Can H₄³⁺ as a piece of the face-centred cubic lattice hold together at any size?

Nuclei 1–4, each of charge 1, are fixed at (0,0,1), (1,0,0), (2,0,1) and (3,1,1), in units of a/√2. An electron in ℝ³, at distances r₁, …, r₄ from them, has H = −½Δ − 1/r₁ − 1/r₂ − 1/r₃ − 1/r₄ in atomic units. Does its ground energy E(a), plus the nuclear repulsion, ever fall below hydrogen's −0.5? If the charges are multiplied by t, below which t* does some size fall under the scaled atom's −0.5t²?

Bounds are rounded outwards (lower ones down, upper ones up), with coefficients of −1/a² rounded up and sizes after "up to" rounded down. The gap comes from the printed bounds.

The point group is C₁, and no two sites are equivalent. The repulsion is u/a with u = 3/1 + 1/1.41 + 1/1.73 + 1/2.24, which with exact distances is between 4.73 and 4.74. So H₄³⁺ can be bound only where B = a(−0.5 − E) exceeds u.

Large a. For any vector field F, ‖∇ψ + Fψ‖² ≥ 0 shows that E is above the least value of W = potential + ½div F − ½F². Take F radial, of size Z(1 − r²/(0.5a)²), within 0.5a of each nucleus Z, and zero elsewhere. There the other charges Z′, at distances xa, attract by at most Φ/a + Gr/a², with Φ = Σ Z′/x and G = Σ Z′/(x(x − 0.5)). So W ≥ −Z²/2 − Φ/a − Gr/a² + (Z²r²/2 − 2Zr)/(0.5a)². Minimizing over r leaves −Z²/2 − Φ/a − (2 + 0.25G/Z)²/(0.5a²). Outside, W is harmonic, and it jumps up on leaving a sphere, so it is no lower. With exact distances and Φ and G rounded up, E is above the least of these:
site 1: Φ = 1/1 + 1/1.41 + 1/2.24 ≈ 2.16 and G = 1/(1×0.5) + 1/(1.41×0.914) + 1/(2.24×1.74) ≈ 3.04, giving −0.5 − 2.16/a − 15.3/a²;
site 2: Φ = 2/1 + 1/1.73 ≈ 2.58 and G = 2/(1×0.5) + 1/(1.73×1.23) ≈ 4.47, giving −0.5 − 2.58/a − 19.5/a²;
site 3: Φ = 2/1 + 1/1.41 ≈ 2.71 and G = 2/(1×0.5) + 1/(1.41×0.914) ≈ 4.78, giving −0.5 − 2.71/a − 20.5/a²;
site 4: Φ = 1/1 + 1/1.73 + 1/2.24 ≈ 2.03 and G = 1/(1×0.5) + 1/(1.73×1.23) + 1/(2.24×1.74) ≈ 2.73, giving −0.5 − 2.03/a − 14.4/a².

Small a. E rises with a (Lieb–Simon) from the united atom's −8, so B ≤ u up to a = 4.73/7.5 ≥ 0.63. Birman–Schwinger floors carry that on. They keep 8 shells of Sturmians a site, and overstate the attraction by giving all later shells the next one's strength, 1/9:
E(0.63) ≥ −4.03 covers a ≤ 4.73/3.53, so up to 1.3.
E(1.3) ≥ −2.63 covers a ≤ 4.73/2.13, so up to 2.2.
E(2.2) ≥ −1.85 covers a ≤ 4.73/1.35, so up to 3.5.
E(3.5) ≥ −1.35 covers a ≤ 4.73/0.85, so up to 5.5.
E(5.5) ≥ −1.05 covers a ≤ 4.73/0.55, so up to 8.6.
E(8.6) ≥ −0.915 covers a ≤ 4.73/0.415, so up to 11.
From 11 on, the large-a formula gives B ≤ 4.6 ≤ 4.73. So no size of this H₄³⁺ is bound. With 1, 2, 3, 4 and 6 shells the steps only get to 1.6, 3, 4.5, 5.9 and 8.9. It takes 6 steps with 8 shells (3.8 s).

Charges times t, at size a/t, have t² times the energy and t³ times the repulsion, so t* = sup B/u. (Below it the cluster beats one atom and bare nuclei, though it may still break up in other ways.) The floors below use 8 shells, or where starred Neumann bracketing with a sphere around each nucleus. Between rows E rises, and a²E lies above its chord, being a minimum of functions linear in a. That gives a ceiling on B throughout the stretch from the row before. The last column, from Gaussians, is uncertified.
a | E ≥ | B ≤ | B ≤, throughout | B ≈
0.5 | −4.520 | 2.01 | 2.26 | 2.01
1 | −3.095 | 2.60 | 2.60 | 2.59
1.5 | −2.391 | 2.84 | 2.84 | 2.83
2 | −1.969 | 2.94 | 2.94 | 2.93
2.5 | −1.690 | 2.98 | 2.98 | 2.96
3 | −1.492 | 2.98 | 2.99 | 2.95
4 | −1.237 | 2.95 | 3.00 | 2.88
5 | −1.090 | 2.95 | 2.98 | 2.80
6 | −1.005 | 3.03 | 3.04 | 2.75
8 | −0.9255 | 3.41 | 3.41 | 2.72
10 | −0.8983 | 3.99 | 3.99 | 2.71
12 | −0.8571* | 4.29 | 4.29 | 2.71
15 | −0.7687* | 4.04 | 4.29 | 2.71
Beyond 15, the large-a formula gives B ≤ 4.08. At a = 2.5 a Sturmian trial function has E ≤ −1.671, so B reaches 2.92. The ceiling 4.29 comes from 12 ≤ a ≤ 15, where B is really about 2.71, so most of the slack there is in the floors. So 2.92/4.74 ≤ t* ≤ 4.29/4.73, or t* is in [0.616, 0.907], a gap of 47% of the lower end.